Raising a lower bound a few operators at a time: 5 electrons in 5 orbitals of the radical F[C]=S with its C–S bond stretched to 2.10 Å

The radical CFS (SMILES F[C]=S), with its C–S bond stretched from 1.58 to 2.10 Å. It lies in the xy plane. We keep 5 electrons in 5 localized ROHF/cc-pVDZ orbitals of the doublet, and freeze the other 26. Filled in the mean field: 1 = σ(C–S), 2 = p(S). Half filled: 3 = sp(C) − p(S). Empty: 4 = σ*(C–S), 5 = pz(C).

Let a_p and b_p remove an up and a down electron from orbital p, and E_pq = a_p†a_q + b_p†b_q. Then H = Σ h_pq E_pq + ½ Σ (pq|rs) (E_pq E_rs − δ_qr E_ps) is defined by these rounded integrals, with h_pq = h_qp and (pq|rs) = (qp|rs) = (rs|pq). Any others are set to zero. That can drop small repulsion integrals, apart from their mean field, which we add to h. With that and the rounding, this H is only a model of the active space. Energies are in millihartree.
h11 = −2385, h22 = −1681, h33 = −1865, h44 = −1699, h55 = −1847, h12 = 17, h13 = 23, h14 = −117, h23 = −77, h24 = 23, h34 = 4
(11|11) = 591, (11|22) = 306, (11|33) = 477, (11|44) = 429, (11|55) = 501, (22|22) = 448, (22|33) = 265, (22|44) = 383, (22|55) = 256, (33|33) = 520, (33|44) = 359, (33|55) = 471, (44|44) = 448, (44|55) = 363, (55|55) = 542
(12|12) = 12, (13|13) = 80, (14|14) = 82, (15|15) = 74, (23|23) = 22, (24|24) = 24, (25|25) = 4, (34|34) = 59, (35|35) = 31, (45|45) = 19
(11|12) = −6, (11|14) = 109, (11|23) = 41, (11|24) = −19, (11|34) = −51, (22|12) = −4, (22|13) = −48, (22|14) = −39, (22|23) = −34, (22|24) = 15, (22|34) = 52, (33|12) = 6, (33|13) = 68, (33|14) = 65, (33|23) = 46, (33|24) = −20, (33|34) = −74, (44|12) = −11, (44|13) = −48, (44|14) = 14, (44|24) = 2, (44|34) = 16, (55|12) = −4, (55|13) = 38, (55|14) = 98, (55|23) = 44, (55|24) = −20, (55|34) = −73
(12|13) = 18, (12|14) = −7, (12|23) = −5, (12|24) = −9, (12|34) = 5, (13|14) = 5, (13|23) = 16, (13|24) = −3, (13|34) = −23, (14|23) = 25, (14|24) = −13, (14|34) = −51, (15|35) = 25, (15|45) = 28, (23|34) = −27, (24|34) = 10, (25|35) = 4, (25|45) = −2

E₀ is the lowest energy of this finite-basis H for N↑ = 3 up and N↓ = 2 down electrons. Write u_p = a_p†a_p and d_p = b_p†b_p for the occupations. ⟨H⟩ is linear in the moments, the expectation values of normal-ordered products, which make up the reduced density matrices (RDMs). As H is real, we can take the state to be real, so that a product and its adjoint have the same moment. Minimizing ⟨H⟩ over all values of the moments that meet a chosen set of necessary conditions is a semidefinite program, and gives a lower bound (the variational 2-RDM method, or bootstrap).

The N-representability conditions that we impose are:
- Sum rules: ⟨(N↑ − 3)X⟩ = ⟨(N↓ − 2)X⟩ = 0, where X is 1, a_p†a_q or b_p†b_q.
- Box bounds: a product of occupations has a moment between 0 and 1, and any other moment is within ±0.5.
- ⟨A†A⟩ ≥ 0 for each single operator A that is a product of one or two creators or annihilators.
- The square O†O has ⟨O†O⟩ ≥ 0 for every real combination O of the operators in a chosen basis, so that their moment matrix ⟨A†B⟩ is positive semidefinite. It has a block for each way of changing N↑ and N↓: a†a (with b†b and 1), a†b, b†a, aa, ba, bb, a†a†, a†b†, b†b†, a, b, a† and b†. Complete blocks give the P (pair), Q (hole pair) and G (particle–hole) conditions.

This H is small enough to diagonalize, so we do that first. To make a trial state, we take the main kets of the exact lowest state, and optimize and round their amplitudes. This trial state, which we don't normalize, gives an upper bound. In its kets, pq creates the singlet pair a_p†b_q† + a_q†b_p†, pp creates a_p†b_p†, and a lone p creates a_p†.
ψ = 100|11 22 3⟩ − 57|11 33 2⟩ − 37|11 34 2⟩ + 14|11 22 4⟩ − 11|11 24 3⟩ − 8|11 44 3⟩ + 8|14 33 2⟩ − 8|22 55 3⟩ + 7|11 55 2⟩ − 7|22 44 3⟩ + 6|22 55 1⟩ + 5|13 22 4⟩ − 5|22 44 1⟩ − 4|13 55 2⟩ + 4|33 44 2⟩ + 4|33 55 2⟩ − 3|14 55 2⟩ + 3|34 55 2⟩ − 2|12 44 3⟩
Its energy is U ≈ −6415.052, and its correlation energy, counted from its first ket, is 39. The orbitals hold 1.96, 1.64, 1.19, 0.18 and 0.03 electrons. By the gap we mean U minus the lower bound, and by a gain or loss a rise or fall of the lower bound. We also solve with complete blocks beforehand, and use that bound and E₀ to judge our progress and decide when to stop.

We start from an empty basis, and add 82 operators by a quick search that, after each solve, takes the candidate with the highest estimated gain per operator. That gives this basis:
Complete blocks: a†b
Block a†a: a1†a4, u3, a3†a4, u5, b1†b3, b1†b4, d2, b2†b3, b4†b3, d4
Block ba: all but b1a1, b2a1, b3a1, b4a1, b1a2, b2a2, b3a2, b2a3, b4a4, b2a5 and b5a5
Block bb: b3b1, b3b2, b4b2, b4b3
Block a†a†: all but a1†a5† and a4†a5†
Block a†b†: all but a1†b2†, a1†b4†, a2†b3†, a2†b4†, a2†b5†, a3†b2†, a3†b4†, a4†b5†, a5†b2† and a5†b4†
Block b†b†: all but b1†b5†, b2†b5†, b3†b5† and b4†b5†
The bound is then −6562.2.

At each step we look for single operators or small groups that would rule out the current minimizer, and shortlist them, mainly by cheap estimates that use ψ. We try each candidate by solving again, and keep the one that raises the bound most per operator. Those that we show or work through are picked afterwards: the winner, and a sample that favours large gains and violations. Choices are made before rounding, and ties or very near ties are broken arbitrarily. Gains, losses and computed bounds follow from the rounded gaps, so a very small gain or loss shows as zero. Moments, matrix entries, weights and other diagnostics are each rounded from unrounded values, so they can disagree in the last digits, or show as zero when small. Numbers are computed in floating point unless they are called proved. Proved bounds are rounded outwards, and the windows between them come from the printed numbers, as do percentages. By the minimizer we mean the optimal moments, taken near their analytic centre if they aren't unique.

The dual solution is a certificate: it writes ⟨H⟩ as the bound plus nonnegative terms, such as weighted squares. A term's slack is its value in ψ, so the slacks add up to the gap and show where the bound, or ψ, falls short. In a tight certificate, an operator's square can therefore have a large weight only if the operator nearly annihilates ψ. A certificate's split into squares isn't unique, so squares that we quote in different places can come from different splits.

Step 1. The gap is 147.1. We try 30 candidates.
Terms with most slack, taking at most one from each block: the square of a1†b1† + 0.37 a4†b4† − 0.26 a1†b3† − 0.22 a3†b1† + … with weight 220 has 22; the square of d2 − 0.78 u5 − 0.72 u3 + 0.6 d4 + … with weight 122 has 16; the square of a5†b2 + 0.78 a5†b4 + 0.65 a2†b5 + 0.61 a5†b1 + … with weight 18 has 15.
The off-diagonal moments that lower the minimizer's energy most, relative to ψ, are ⟨u3b2†b3⟩ = 0.01 (0.36 in ψ; coefficient 92 in ⟨H⟩, counting every term with this moment), ⟨d5b3†b4⟩ = 0.20 (0.00 in ψ; coefficient −146 in ⟨H⟩) and ⟨u1b1†b4⟩ = −0.16 (−0.03 in ψ; coefficient 218 in ⟨H⟩).
As a check, we then solve for each operator not yet in block a†a, with these gains: the constant → 1.7; u1 → 4.6; a1†a2 → 0.4; a1†a3 → 3.5; a1†a5 → 0.0; a2†a1 → 1.5; u2 → 7.3; a2†a3 → 4.0; a2†a4 → 0.9; a2†a5 → 0.0; a3†a1 → 4.1; a3†a2 → 5.0; a3†a5 → 0.0; a4†a1 → 4.5; a4†a2 → 0.6; a4†a3 → 7.8; u4 → 2.4; a4†a5 → 0.0; a5†a1 → 0.0; a5†a2 → 0.0; a5†a3 → 0.0; a5†a4 → 0.0; d1 → 4.2; b1†b2 → 0.7; b1†b5 → 0.0; b2†b1 → 0.8; b2†b4 → 1.3; b2†b5 → 0.0; b3†b1 → 3.0; b3†b2 → 9.4; d3 → 1.0; b3†b4 → 15.4; b3†b5 → 0.0; b4†b1 → 6.7; b4†b2 → 1.7; b4†b5 → 0.0; b5†b1 → 0.0; b5†b2 → 0.0; b5†b3 → 0.0; b5†b4 → 0.0; d5 → 2.2.
The best of these is also the best of our candidates. We keep b3†b4, which moves an electron from σ*(C–S) to sp(C) − p(S).

If a square averages to −v at the minimizer, forcing it up to zero should raise the bound by about kv²/2, where k is its stiffness. A new operator often gains more than that, since it allows other squares too. One extra solve gives the stiffness of every square: 1/k = gᵀ(∇²Φ)⁻¹g, where g is the gradient of that average with respect to the independent moments, and Φ = −μ Σ log det is the interior-point solver's barrier, summed over the blocks and scalar inequalities, at the central path's point with μ = gap/200.

Step 2. The gap is 131.7. We try 30 candidates, and show 10.
Slack in each block or other part of the certificate, leaving out any that rounds to zero: box bounds 1, single operators 4, a†a 14, a†b 43, ba 12, a†a† 4, a†b† 40, b†b† 14.
The minimizer has ⟨u2d1⟩ = 0.54 (0.97 in ψ) and ⟨u2b1†b4⟩ = 0.11 (−0.02 in ψ; coefficient −78 in ⟨H⟩). For A = a2†b1†, B = a2†b4†, C = a3†b2† and D = a2†b3†,
⟨A†A⟩ = 1 − ⟨u2⟩ − ⟨d1⟩ + ⟨u2d1⟩ = 0.127
⟨A†B⟩ = −⟨b1†b4⟩ + ⟨u2b1†b4⟩ = 0.138, ⟨B†B⟩ = 1 − ⟨u2⟩ − ⟨d4⟩ + ⟨u2d4⟩ = 0.227
⟨A†C⟩ = ⟨a2†b1†b2a3⟩ = 0.058, ⟨B†C⟩ = ⟨a2†b4†b2a3⟩ = −0.089, ⟨C†C⟩ = 1 − ⟨u3⟩ − ⟨d2⟩ + ⟨u3d2⟩ = 0.16
⟨A†D⟩ = −⟨b1†b3⟩ + ⟨u2b1†b3⟩ = 0.06, ⟨B†D⟩ = −⟨b3†b4⟩ + ⟨u2b3†b4⟩ = −0.03, ⟨C†D⟩ = ⟨a2†b3†b2a3⟩ = 0.05, ⟨D†D⟩ = 1 − ⟨u2⟩ − ⟨d3⟩ + ⟨u2d3⟩ = 0.28
So O = A − 0.8B − 0.6C − 0.2D has ⟨O†O⟩ = −0.056, against 0.042 in ψ.
Adding a2†b3†, a2†b4† and a3†b2† would give the enlarged matrix the lowest eigenvalue −0.21, whose eigenvector's square has stiffness 310, which suggests a gain of 6.8. They gain 15.3, and separately they gain 4.3, 4.1 and 2.6.
Other candidates:
add | lowest eigenvector of the enlarged matrix | eigenvalue −v | eigenvector's square in ψ | k | kv²/2 | gain
u1 | 0.6 d2 − 0.5 u1 − 0.4 b1†b4 + 0.3 b3†b4 + … | −0.10 | 0.038 | 1400 | 7.0 | 9.0
u1, u2, a2†a3, a4†a3 | 0.4 b1†b4 − 0.4 a4†a3 + 0.4 a2†a3 + 0.4 u1 + … | −0.31 | 0.088 | 680 | 33 | 52.9
u1, u2, a4†a3 | 0.5 b1†b4 + 0.4 u1 − 0.4 a4†a3 − 0.4 d2 + … | −0.24 | 0.087 | 1100 | 32 | 38.6
a2†a3 | 0.6 a2†a3 + 0.5 b1†b3 − 0.4 d2 + 0.3 u3 + … | −0.10 | 0.023 | 400 | 2.0 | 4.5
b4†b1 | 0.4 d2 + 0.4 a3†a4 − 0.3 b2†b3 − 0.3 b4†b1 + … | −0.061 | 0.079 | 2100 | 3.9 | 10.6
b4†b2 | 0.8 b1†b3 − 0.4 b4†b2 + 0.3 u3 + 0.3 a1†a4 + … | −0.089 | 0.11 | 880 | 3.5 | 5.5
b2a3 | 0.6 b3a4 − 0.5 b2a3 − 0.4 b4a2 − 0.3 b1a3 + … | −0.13 | 0.15 | 320 | 2.7 | 2.6
a1†a5† | 0.7 a1†a5† + 0.7 a3†a5† − 0.09 a2†a5† | −0.14 | 0.030 | 290 | 2.8 | 4.0
a1†b2† | 0.6 a4†b1† − 0.6 a1†b2† − 0.4 a3†b1† − 0.3 a3†b3† + … | −0.10 | 0.034 | 660 | 3.3 | 4.3
We keep u1, u2, a2†a3 and a4†a3. To see why u1 and u2 go together, note that u1|11 22 3⟩ = u2|11 22 3⟩. So this ket of ψ is annihilated by u1 − u2. Its square averages to 0.029 in ψ, against 1.0 for u1 alone. The new certificate has u2 in the square of d2 − 0.89 b1†b4 + 0.69 d4 − 0.68 u1 + 0.53 u2 + …, with weight 109.

Step 3. The gap is 78.8. We try 31 candidates, and show 9.
Terms with most slack: the square of a1†b1† + 0.32 a3†b3† + 0.28 a5†b5† + 0.27 a4†b1† + … with weight 271 has 17; the square of d2 − 0.8 b1†b4 + 0.76 d4 − 0.76 u3 + … with weight 127 has 10.
Off the diagonal, the energy is lowered most by ⟨u3b2†b3⟩ = 0.10 (0.36 in ψ; coefficient 92 in ⟨H⟩), ⟨a1†b1†b4a4⟩ = −0.18 (−0.06 in ψ; coefficient 164 in ⟨H⟩) and ⟨u3a1†a4⟩ = −0.15 (−0.05 in ψ; coefficient 176 in ⟨H⟩).
The minimizer has ⟨b1†b2†b4b3⟩ = 0.24 (0.05 in ψ; coefficient −56 in ⟨H⟩) and ⟨d4b1†b2⟩ = −0.11 (0.00 in ψ; coefficient 4 in ⟨H⟩). For A = b2†b4, B = b1†b4, C = u4 and D = b3†b1,
⟨A†A⟩ = ⟨d4⟩ − ⟨d2d4⟩ = 0.08
⟨A†B⟩ = −⟨d4b1†b2⟩ = 0.11, ⟨B†B⟩ = ⟨d4⟩ − ⟨d1d4⟩ = 0.12
⟨A†C⟩ = ⟨u4b2†b4⟩ = −0.06, ⟨B†C⟩ = ⟨u4b1†b4⟩ = 0.06, ⟨C†C⟩ = ⟨u4⟩ = 0.17
⟨A†D⟩ = ⟨b1†b2†b4b3⟩ = 0.24, ⟨B†D⟩ = 0, ⟨C†D⟩ = ⟨u4b1†b3⟩ = 0.06, ⟨D†D⟩ = ⟨d1⟩ − ⟨d1d3⟩ = 0.62
So O = A − 0.6B + 0.5C − 0.4D has ⟨O†O⟩ = −0.18, against 0.16 in ψ.
Adding u4, b2†b4 and b3†b1 would give eigenvalue −0.21 and stiffness 310, so we expect 6.8. They gain 12.4, and separately they gain 3.3, 3.9 and 2.8.
Other candidates:
add | eigenvector | −v | in ψ | k | kv²/2 | gain
a1†a3 | 0.7 a1†a3 + 0.4 u5 − 0.3 d4 − 0.2 d2 + … | −0.083 | 0.031 | 1200 | 4.1 | 8.2
b1†b2 | 0.8 b1†b2 + 0.4 d4 − 0.3 u5 + 0.2 u3 + … | −0.14 | 0.072 | 200 | 2.0 | 3.1
b4†b1 | 0.5 a1†a4 + 0.4 b2†b3 − 0.3 d2 + 0.3 b4†b1 + … | −0.054 | 0.059 | 2100 | 3.1 | 10.9
b1†a3, b2†a3, b3†a3 | 0.8 b1†a3 − 0.5 b2†a3 − 0.2 b3†a3 | −0.091 | 0.038 | 320 | 1.3 | 1.0
a1†a5† | 0.7 a1†a5† + 0.7 a3†a5† + 0.2 a2†a5† | −0.11 | 0.026 | 520 | 3.1 | 3.3
a4†a5† | 0.9 a3†a5† + 0.3 a4†a5† − 0.3 a2†a5† | −0.061 | 0.037 | 630 | 1.2 | 1.2
a3†b2† | 0.6 a3†b2† + 0.6 a3†b1† + 0.3 a4†b1† − 0.2 a2†b1† + … | −0.14 | 0.007 | 220 | 2.2 | 3.5
a5†b2† | 0.8 a5†b1† − 0.5 a5†b2† − 0.1 a5†b3† − 0.1 a3†b5† + … | −0.14 | 0.062 | 250 | 2.5 | 1.8
We keep b4†b1, which moves an electron from σ(C–S) to σ*(C–S).

Step 4. The gap is 67.9. We try 31 candidates.
Slack by part: box bounds 1, single operators 2, a†a 13, a†b 17, ba 7, a†a† 1, a†b† 24, b†b† 3.
As a check, we then solve for each operator not yet in block a†a, with these gains: the constant → 4.7; a1†a2 → 1.3; a1†a3 → 8.0; a1†a5 → 0.0; a2†a1 → 0.1; a2†a4 → 2.4; a2†a5 → 0.0; a3†a1 → 3.0; a3†a2 → 4.2; a3†a5 → 0.0; a4†a1 → 4.0; a4†a2 → 1.9; u4 → 4.7; a4†a5 → 0.0; a5†a1 → 0.0; a5†a2 → 0.0; a5†a3 → 0.0; a5†a4 → 0.0; d1 → 3.1; b1†b2 → 2.1; b1†b5 → 0.0; b2†b1 → 2.8; b2†b4 → 3.7; b2†b5 → 0.0; b3†b1 → 2.7; b3†b2 → 4.6; d3 → 0.4; b3†b5 → 0.0; b4†b2 → 3.4; b4†b5 → 0.0; b5†b1 → 0.0; b5†b2 → 0.0; b5†b3 → 0.0; b5†b4 → 0.0; d5 → 0.6.
The best of these is also the best of our candidates. We keep a1†a3, which moves an electron from sp(C) − p(S) to σ(C–S). Since a1†a3 puts an electron into the nearly full σ(C–S), it nearly annihilates ψ, and its square averages to only 0.016 there. The new certificate has a1†a3 in the square of d2 − 0.94 u3 + 0.91 d4 − 0.51 a1†a3 + …, with weight 82.

Step 5. The gap is 59.9. We try 32 candidates, and show 11.
(a) The minimizer has ⟨u3b1†b2⟩ = −0.15 (0.00 in ψ; coefficient 12 in ⟨H⟩) and ⟨u3d2⟩ = 0.41 (0.63 in ψ). For A = a3†b2†, B = a3†b1†, C = a4†b1† and D = a4†b3†,
⟨A†A⟩ = 1 − ⟨u3⟩ − ⟨d2⟩ + ⟨u3d2⟩ = 0.17
⟨A†B⟩ = −⟨b1†b2⟩ + ⟨u3b1†b2⟩ = −0.077, ⟨B†B⟩ = 1 − ⟨u3⟩ − ⟨d1⟩ + ⟨u3d1⟩ = 0.06
⟨A†C⟩ = ⟨a3†b2†b1a4⟩ = −0.05, ⟨B†C⟩ = −⟨a3†a4⟩ + ⟨d1a3†a4⟩ = 0.01, ⟨C†C⟩ = 1 − ⟨u4⟩ − ⟨d1⟩ + ⟨u4d1⟩ = 0.05
⟨A†D⟩ = ⟨a3†b2†b3a4⟩ = 0.25, ⟨B†D⟩ = ⟨a3†b1†b3a4⟩ = 0.09, ⟨C†D⟩ = −⟨b1†b3⟩ + ⟨u4b1†b3⟩ = 0.08, ⟨D†D⟩ = 1 − ⟨u4⟩ − ⟨d3⟩ + ⟨u4d3⟩ = 0.64
So O = A + 0.9B + 0.7C − 0.6D has ⟨O†O⟩ = −0.19, against 0.066 in ψ.
Adding a3†b2† would give eigenvalue −0.12 and stiffness 290, so we expect 2.1. It gains 3.4.
(b) The minimizer has ⟨u3b2†b3⟩ = 0.06 (0.36 in ψ; coefficient 92 in ⟨H⟩), ⟨u3u4⟩ = 0.056 (0.021 in ψ), ⟨u3⟩ = 0.67, ⟨u4⟩ = 0.161, ⟨d2⟩ = 0.57, ⟨d2d3⟩ = 0.02, ⟨a3†a4⟩ = 0.24 and ⟨a3†b2†b3a4⟩ = 0.254. For O = a3†a4 − 0.4 b3†b2 − 0.3 u3,
⟨O†O⟩ = [⟨u4⟩ − ⟨u3u4⟩] + 0.16[⟨d2⟩ − ⟨d2d3⟩] + 0.09⟨u3⟩ − 0.8⟨a3†b2†b3a4⟩ − 0.6⟨a3†a4⟩ + 0.24⟨u3b2†b3⟩ = 0.105 + 0.088 + 0.060 − 0.203 − 0.144 + 0.014 = −0.080, against 0.056 in ψ.
Adding b3†b2 would give eigenvalue −0.10 and stiffness 410, so we expect 2.1. It gains 6.4.
Gains from other candidates: a2†a4, b1†b2 and b3†b2 → 14.4; a3†a2 → 6.0; b1†b2 → 1.9; b3a2 → 0.8; b2a3 → 3.1; b4a4 → 0.8; b5a5 → 2.4; b4b1 → 0.5; a1†a5† → 0.3.
We keep b3†b2, which moves an electron from p(S) to sp(C) − p(S).

Step 6. The gap is 53.5. We try 31 candidates, and show 7.
Off the diagonal, the energy is lowered most by ⟨u3b2†b3⟩ = 0.17 (0.36 in ψ; coefficient 92 in ⟨H⟩), ⟨u5b1†b4⟩ = −0.06 (0.00 in ψ; coefficient 196 in ⟨H⟩), ⟨u1b2†b3⟩ = 0.24 (0.39 in ψ; coefficient 82 in ⟨H⟩) and ⟨u3b1†b3⟩ = −0.07 (0.01 in ψ; coefficient 136 in ⟨H⟩).
The minimizer has ⟨u2d1⟩ = 0.78 (0.97 in ψ) and ⟨d2a2†a3⟩ = 0.12 (0.01 in ψ; coefficient −68 in ⟨H⟩). For A = a2†b1†, B = a4†b1†, C = a3†b2† and D = a2†b2†,
⟨A†A⟩ = 1 − ⟨u2⟩ − ⟨d1⟩ + ⟨u2d1⟩ = 0.03
⟨A†B⟩ = −⟨a2†a4⟩ + ⟨d1a2†a4⟩ = 0.026, ⟨B†B⟩ = 1 − ⟨u4⟩ − ⟨d1⟩ + ⟨u4d1⟩ = 0.04
⟨A†C⟩ = ⟨a2†b1†b2a3⟩ = 0.050, ⟨B†C⟩ = ⟨a3†b2†b1a4⟩ = −0.075, ⟨C†C⟩ = 1 − ⟨u3⟩ − ⟨d2⟩ + ⟨u3d2⟩ = 0.15
⟨A†D⟩ = −⟨b1†b2⟩ + ⟨u2b1†b2⟩ = −0.012, ⟨B†D⟩ = ⟨a2†b2†b1a4⟩ = −0.013, ⟨C†D⟩ = −⟨a2†a3⟩ + ⟨d2a2†a3⟩ = 0.073, ⟨D†D⟩ = 1 − ⟨u2⟩ − ⟨d2⟩ + ⟨u2d2⟩ = 0.03
So O = A − B − 0.9C + 0.8D has ⟨O†O⟩ = −0.17, against 0.085 in ψ.
Adding a3†b2† would give eigenvalue −0.10 and stiffness 250, so we expect 1.3. It gains 3.1.
Other candidates:
add | eigenvector | −v | in ψ | k | kv²/2 | gain
a2†a4 | 0.7 a2†a4 + 0.3 d2 − 0.3 b1†b4 − 0.3 u5 + … | −0.094 | 0.069 | 300 | 1.3 | 3.9
u4 | 0.6 u4 − 0.3 u5 − 0.3 b1†b3 − 0.3 u3 + … | −0.056 | 0.024 | 760 | 1.2 | 3.4
d1 | 0.5 d1 + 0.4 d4 − 0.3 u5 − 0.3 u1 + … | −0.037 | 0.017 | 2200 | 1.5 | 4.8
b1†b2 | 0.7 b1†b2 + 0.3 d4 − 0.3 a1†a4 + 0.3 a3†a4 + … | −0.10 | 0.025 | 200 | 1.0 | 3.2
b3†b1 | 0.8 a3†a4 − 0.3 u3 + 0.2 d4 − 0.2 b3†b1 + … | −0.018 | 0.023 | 3400 | 0.6 | 2.9
a4†a5† | 0.8 a2†a5† − 0.5 a3†a5† − 0.4 a4†a5† | −0.059 | 0.030 | 300 | 0.5 | 0.6
We keep d1, which counts the down electrons in σ(C–S). Note that d1|11 22 3⟩ = u1|11 22 3⟩. So this ket of ψ is annihilated by d1 − u1. Its square averages to 0.018 in ψ, against 1.0 for d1 alone. The new certificate has d1 in the square of a1†a4 − 0.95 d4 − 0.86 d2 − 0.84 d1 + 0.77 u1 + …, with weight 46.

Step 7. The gap is 48.7. We try 29 candidates, and show 8.
Terms with most slack: the square of a1†b1† + 0.4 a4†b1† + 0.4 a3†b3† + 0.29 a5†b5† + … with weight 227 has 9; the square of d2 + 0.88 d4 − 0.83 u3 + 0.81 a3†a4 + … with weight 110 has 8; the square of a2†b3 + 0.89 a1†b1 − 0.74 a2†b4 + 0.7 a1†b4 + … with weight 31 has 5.
add | eigenvector | −v | in ψ | k | kv²/2 | gain
a3†a2 | 0.6 a1†a4 − 0.5 d2 + 0.3 a3†a2 − 0.3 b3†b4 + … | −0.028 | 0.017 | 2900 | 1.1 | 3.8
a4†a2 | 0.4 a1†a3 + 0.4 u5 − 0.3 d2 − 0.3 a4†a2 + … | −0.046 | 0.060 | 1000 | 1.1 | 4.7
u4 | 0.6 u4 − 0.4 b1†b3 − 0.3 u5 − 0.3 u3 + … | −0.035 | 0.020 | 860 | 0.5 | 1.7
b1†b2 | 0.8 b1†b2 + 0.4 d4 − 0.3 u5 − 0.2 b1†b4 + … | −0.15 | 0.033 | 180 | 2.0 | 3.5
b2†b4 | 0.7 b2†b4 − 0.6 b1†b4 − 0.2 b1†b3 + 0.2 u2 + … | −0.10 | 0.014 | 200 | 1.0 | 2.4
b2a2 | 0.8 b2a4 + 0.4 b2a2 − 0.3 b3a4 + 0.2 b1a4 + … | −0.066 | 0.062 | 330 | 0.7 | 1.2
a4†a5† | 0.8 a2†a5† − 0.4 a3†a5† − 0.4 a4†a5† | −0.066 | 0.036 | 310 | 0.7 | 0.8
a3†b2† | 0.6 a3†b2† + 0.5 a3†b1† − 0.4 a2†b1† + 0.3 a4†b1† + … | −0.12 | 0.008 | 190 | 1.4 | 2.9
We keep a4†a2, which moves an electron from p(S) to σ*(C–S).

Step 8. The gap is 44.0. We try 30 candidates, and show 11.
(a) The minimizer has ⟨a4†b5†b2a5⟩ = 0.104 (0.00 in ψ; coefficient −4 in ⟨H⟩), ⟨a4†b5†b1a5⟩ = −0.098 (0.00 in ψ; coefficient 56 in ⟨H⟩), ⟨u5b1†b2⟩ = 0.13 (0.00 in ψ; coefficient −8 in ⟨H⟩), ⟨u4d5⟩ = 0.06, ⟨u5d1⟩ = 0.25 and ⟨u5d2⟩ = 0.27. For O = b5a4 + 0.6 b1a5 − 0.6 b2a5,
⟨O†O⟩ = ⟨u4d5⟩ + 0.36⟨u5d1⟩ + 0.36⟨u5d2⟩ + 1.2⟨a4†b5†b1a5⟩ − 1.2⟨a4†b5†b2a5⟩ − 0.72⟨u5b1†b2⟩ = 0.060 + 0.090 + 0.097 − 0.118 − 0.125 − 0.094 = −0.090, against 0.0083 in ψ.
Adding b2a5 would give eigenvalue −0.089 and stiffness 180, so we expect 0.7. It gains 1.2.
(b) The minimizer has ⟨a3†b1†b3a4⟩ = 0.12 (0.03 in ψ; coefficient −46 in ⟨H⟩) and ⟨u3b2†b3⟩ = 0.16 (0.36 in ψ; coefficient 92 in ⟨H⟩). For A = a3†a4, B = u3, C = b3†b1 and D = b3†b2,
⟨A†A⟩ = ⟨u4⟩ − ⟨u3u4⟩ = 0.1086
⟨A†B⟩ = ⟨a3†a4⟩ = 0.218, ⟨B†B⟩ = ⟨u3⟩ = 0.703
⟨A†C⟩ = ⟨a3†b1†b3a4⟩ = 0.116, ⟨B†C⟩ = ⟨u3b1†b3⟩ = −0.081, ⟨C†C⟩ = ⟨d1⟩ − ⟨d1d3⟩ = 0.72
⟨A†D⟩ = ⟨a3†b2†b3a4⟩ = 0.163, ⟨B†D⟩ = ⟨u3b2†b3⟩ = 0.164, ⟨C†D⟩ = ⟨b1†b2⟩ − ⟨d3b1†b2⟩ = −0.025, ⟨D†D⟩ = ⟨d2⟩ − ⟨d2d3⟩ = 0.64
So O = A − 0.3B − 0.2C − 0.2D has ⟨O†O⟩ = −0.0082, against 0.044 in ψ.
Adding b3†b1 would give eigenvalue −0.024 and stiffness 2700, so we expect 0.8. It gains 4.1.
Gains from other candidates: a3†a2 → 2.1; a4†a1 → 3.4; b1†b2 → 4.1; b2†b1 → 3.9; b2b1 → 0.5; b4b1 → 0.9; a1†b2† → 1.0; a3†b2† → 3.5; a5†b2† → 1.3.
We keep b3†b1, which moves an electron from σ(C–S) to sp(C) − p(S).

Step 9. The gap is 39.9. We try 30 candidates.
Off the diagonal, the energy is lowered most by ⟨u3b2†b3⟩ = 0.17 (0.36 in ψ; coefficient 92 in ⟨H⟩), ⟨a1†b1†b4a4⟩ = −0.13 (−0.06 in ψ; coefficient 164 in ⟨H⟩), ⟨u3b1†b3⟩ = −0.07 (0.01 in ψ; coefficient 136 in ⟨H⟩) and ⟨u1b2†b3⟩ = 0.25 (0.39 in ψ; coefficient 82 in ⟨H⟩).
As a check, we then solve for each operator not yet in block a†a, with these gains: the constant → 2.3; a1†a2 → 0.6; a1†a5 → 0.0; a2†a1 → 0.6; a2†a4 → 1.6; a2†a5 → 0.0; a3†a1 → 0.6; a3†a2 → 1.9; a3†a5 → 0.0; a4†a1 → 3.4; u4 → 2.3; a4†a5 → 0.0; a5†a1 → 0.0; a5†a2 → 0.0; a5†a3 → 0.0; a5†a4 → 0.0; b1†b2 → 3.4; b1†b5 → 0.0; b2†b1 → 2.3; b2†b4 → 3.7; b2†b5 → 0.0; d3 → 0.9; b3†b5 → 0.0; b4†b2 → 1.4; b4†b5 → 0.0; b5†b1 → 0.0; b5†b2 → 0.0; b5†b3 → 0.0; b5†b4 → 0.0; d5 → 0.5.
And for each not yet in block ba: b1a1 → 0.1; b2a1 → 0.1; b3a1 → 0.1; b4a1 → 0.1; b1a2 → 0.1; b2a2 → 0.2; b3a2 → 0.2; b2a3 → 0.8; b4a4 → 0.7; b2a5 → 0.9; b5a5 → 2.1.
The best of these is also the best of our candidates. We keep b2†b4, which moves an electron from σ*(C–S) to p(S).

In tables, O combines the new operators, and perhaps some already in the basis, so that its square has a negative average at the minimizer.

Steps 10 to 20, showing only what we keep:
step | gap | add | O | ⟨O†O⟩ | in ψ | gain
10 | 36.2 | a4†a1 | b1†b4 − 0.5 b2†b4 + 0.2 a4†a1 + 0.2 d1 − 0.13 a4†a3 − 0.1 a4†a2 | −0.0093 | 0.028 | 3.1
11 | 33.1 | b1†b2 | b1†b2 + 0.7 a3†a4 − 0.2 b3†b2 | −0.10 | 0.023 | 2.9
12 | 30.2 | b5a5 | b5a5 + 0.5 b1a4 | −0.057 | 0.033 | 2.8
13 | 27.43 | a2†a4 | a2†a4 − 0.6 b1†b4 − 0.5 u5 + 0.3 d2 + 0.3 d4 | −0.056 | 0.030 | 2.14
14 | 25.29 | a3†a2 | b1†b2 − 0.6 a3†a2 − 0.4 a1†a4 − 0.2 a4†a2 | −0.036 | 0.036 | 2.72
15 | 22.57 | b1a1 | b5a5 + 0.3 b1a4 + 0.2 b1a1 | −0.019 | 0.020 | 2.20
16 | 20.37 | b4a1 | b5a5 + 0.6 b4a1 + 0.3 b3a4 + 0.1 b1a1 | −0.019 | 0.013 | 1.58
17 | 18.79 | 1 | (no short one found with round coefficients and a sizeable violation) | – | – | 0.99
18 | 17.80 | b4a4 | b5a5 + 0.9 b4a4 + 0.2 b1a1 | −0.028 | 0.014 | 0.91
19 | 16.89 | a3†a1 | (no short one found with round coefficients and a sizeable violation) | – | – | 0.86
20 | 16.03 | a2†b3† | a2†b3† + a4†b1† − 0.8 a2†b1† + 0.5 a3†b3† + 0.3 a4†b2† | −0.027 | 0.030 | 0.55

With 23 operators added, the bound is −6430.53 and the gap is 15.48. We stop here to keep the program small.

Gains from completing one block: a†a → 2.62; b†a → 0.72; aa → 0.11; ba → 1.39; bb → 0.22; a†a† → 0.45; a†b† → 2.04; b†b† → 0.00.
Completing every block, which gives all of P, Q and G, would leave a gap of 9.90. Adding the T1 and T2 conditions as well, ⟨O†O + OO†⟩ ≥ 0 for every cubic O, would leave 1.287.

A cheaper search takes the candidate with the highest score per operator at each step, without trying the others. Let −v be the lowest eigenvalue that the candidate's block would have at the minimizer, and s the average in ψ of that eigenvector's square. From the same start, each score picks up to 13 operators, and stops sooner if it finds no candidate that fits. These are its picks, and the gap after each:
By the violation v: a1†a5† → 142.8; a3†b2† → 141.2; a1†b2† → 136.9; a4†a5† → 135.3; a2†a3 → 125.1; b3†b4 → 104.7; a4†a3 → 93.0; b4b1 → 91.3; b2b1 → 88.9; u1 → 82.2; u2 → 65.7; b5a5 → 62.7; b2a5 → 61.2.
By the relative violation v/(v + s): b2a5 → 145.9; a1†a5† → 142.3; a2†b3† → 139.7; b1†b2 → 138.9; a1†b4† → 132.2; b4b1 → 131.1; a3†b2† → 125.8; b5a5 → 124.8; b2†b4 → 120.9; a2†a3 → 115.9; b3†b4 → 100.3; b2b1 → 99.5; a2†a1 → 99.2.
By their product v²/(v + s): a1†a5† → 142.8; a3†b2† → 141.2; a1†b2† → 136.9; a2†b3† → 132.0; b5b3 and b5b4 → 123.2; b4b1 → 118.2; a2†b4† → 111.6; a4†a5† → 109.0; b3†b2 → 98.4; b5b2 → 96.3; b2b1 → 93.3; b5b1 → 92.5.
The search above left 33.1 after 13 operators.

The sum-of-squares certificate for the conditions that we chose, rounded to rational numbers and verified in exact arithmetic, proves E₀ ≥ −6430.54. These are some of its main squares:
weight | operator | slack
274 | a1†b1† + 0.26 a3†b3† + 0.25 a4†b1† + 0.22 a3†b1† + … | 1.8
180 | b1†b4 − 0.44 d2 − 0.38 d4 + 0.37 u5 + … | 2.3
133 | b5a5 + 0.26 b4a1 + 0.15 b1a1 + 0.13 b1a4 + … | 0.8
126 | u3 + 0.85 u5 − 0.78 d2 − 0.75 d4 + … | 2.5
73 | d1 + 0.62 d4 − 0.59 u1 − 0.53 a1†a3 + … | 0.9
21 | u2 − 0.62 a2†a3 + 0.59 d2 − 1.88 + … | 0.2
Since a1†b1† puts an electron into the nearly full σ(C–S), it nearly annihilates ψ, and its square averages to only 0.010 there.

With the trial state, we have proved −6430.54 ≤ E₀ ≤ −6415.05, a window of 15.49, or 40% of ψ's correlation energy. Our earlier diagonalization gave E₀ ≈ −6416.32, so the lower bound is off by 14.22 and the upper by 1.27.